Laser alignment of 2-hydroxyfuran at 30 GW/cm²

Treat 2-hydroxyfuran (SMILES Oc1ccco1), with the dihedral O–C–O–H near 0°, as a rigid rotor with polarizabilities 9.75, 8.58 and 5.25 Å³ along its principal axes of inertia a, b and c (B3LYP/def2-SVPD), in a linearly polarized, nonresonant laser. With no angular momentum about the polarization, a state is a function of the polarization's direction n = (x, y, z) in that frame. In GHz, with L = −i n×∇ on the unit sphere, rounded rotational constants, a coupling of 0.3163 per Å³·GW/cm² and an isotropic shift dropped,

H = 9.11 L_x² + 3.76 L_y² + 2.66 L_z² − 42.7x² − 31.6y².

Ignoring nuclear spin, bound the ground level E, the distance δ to the lowest level that is odd under n → −n, and the alignment ⟨x²⟩. All claims are about this model, not about experiment.

Bounds, including derived ones, are rounded outwards (lower ones down, upper ones up). Percentages come from the printed numbers.

Write X = x², Y = y² and Z = z², so that X + Y + Z = 1. Since ‖(iL_x − w·yz)ψ‖² ≥ 0, L_x² ≥ w(Z − Y) − w²YZ for any real w, and cyclically for the other axes. The choices w = (−0.86, 2.5, −1.65) give

9.11 L_x² ≥ −7.8346(Z − Y) − 6.737756YZ,
3.76 L_y² ≥ 9.4(X − Z) − 23.5ZX,
2.66 L_z² ≥ −4.389(Y − X) − 7.24185XY,

so H ≥ U ≈ −28.911X − 28.154Y − 17.235Z − 6.738YZ − 23.5ZX − 7.242XY. A quadratic on a triangle is lowest at a corner, or at a stationary point of an edge or of the inside. The corners give −28.911, −28.154 and −17.235, and the stationary points −30.398 at (0.748, 0, 0.252), −30.363 at (0.552, 0.448, 0) and −30.443 at (0.65, 0.201, 0.149). Hence E ≥ −30.45, where the potential alone gives −42.7.

The table shows what each square is worth, with the other w's optimized again. If the w's add to zero, U is the local energy of the exponential of a quadratic form, as in Barta's method. Slack is the distance to the best upper bound below, −28.9613992, relative to the zero-point energy 13.7.

choice | bound | slack
all three free | −30.45 | 11%
sum zero: (−0.86, 2.5, −1.64) | −30.45 | 11%
without 9.11 L_x² | −32.19 | 24%
without 3.76 L_y² | −35.04 | 44%
without 2.66 L_z² | −32.56 | 26%

Here the third free parameter gains almost nothing over Barta's form.

From above, |x|² has ⟨x²⟩ = 5/7 and energy 6.42·4/3 − 42.7·5/7 − 31.6/7, so E ≤ −26.45, too high by 18% of the zero-point energy. To converge, keep the spherical harmonics of one parity up to degree J (Ritz's upper bound), and among the rest replace the potential by −42.7. That lowers H and leaves only degree J + 2 coupled, while higher degrees lie above 2.66(J + 4)(J + 5) − 42.7.

J (even, odd) | E | odd level | δ | time
0, 1 | [−32.9, −24.7] | [−28.0, −25.5] | [−4, 8] | 10 ms
2, 3 | [−29.01, −28.81] | [−27.117, −27.088] | [1.69, 1.93] | 10 ms
4, 5 | [−28.9616, −28.9604] | [−27.112040, −27.111944] | [1.8483, 1.8497] | 20 ms
6, 7 | [−28.9614014, −28.9613992] | [−27.11203078, −27.11203065] | [1.84936, 1.84938] | 20 ms

This passes the three squares at J = 2. Without the laser δ would be 6.42, so it is now 0.29 of that. E is concave in the coefficient 42.7 of −x², with slope −⟨x²⟩. It is at least −28.7307 at 42.3 and −29.1937 at 43.1, and at most −28.9613 midway. So (−28.7307 + 28.9613)/0.4 ≤ ⟨x²⟩ ≤ (−28.9613 + 29.1937)/0.4, and the a axis of 2-hydroxyfuran has 0.5765 ≤ ⟨x²⟩ ≤ 0.5810. The last Ritz state has means (0.579, 0.245, 0.176) for (X, Y, Z), uncertified.

Gaps and ratios use the printed bounds unless stated. Intermediate decimals and uncertified values are each rounded from full precision.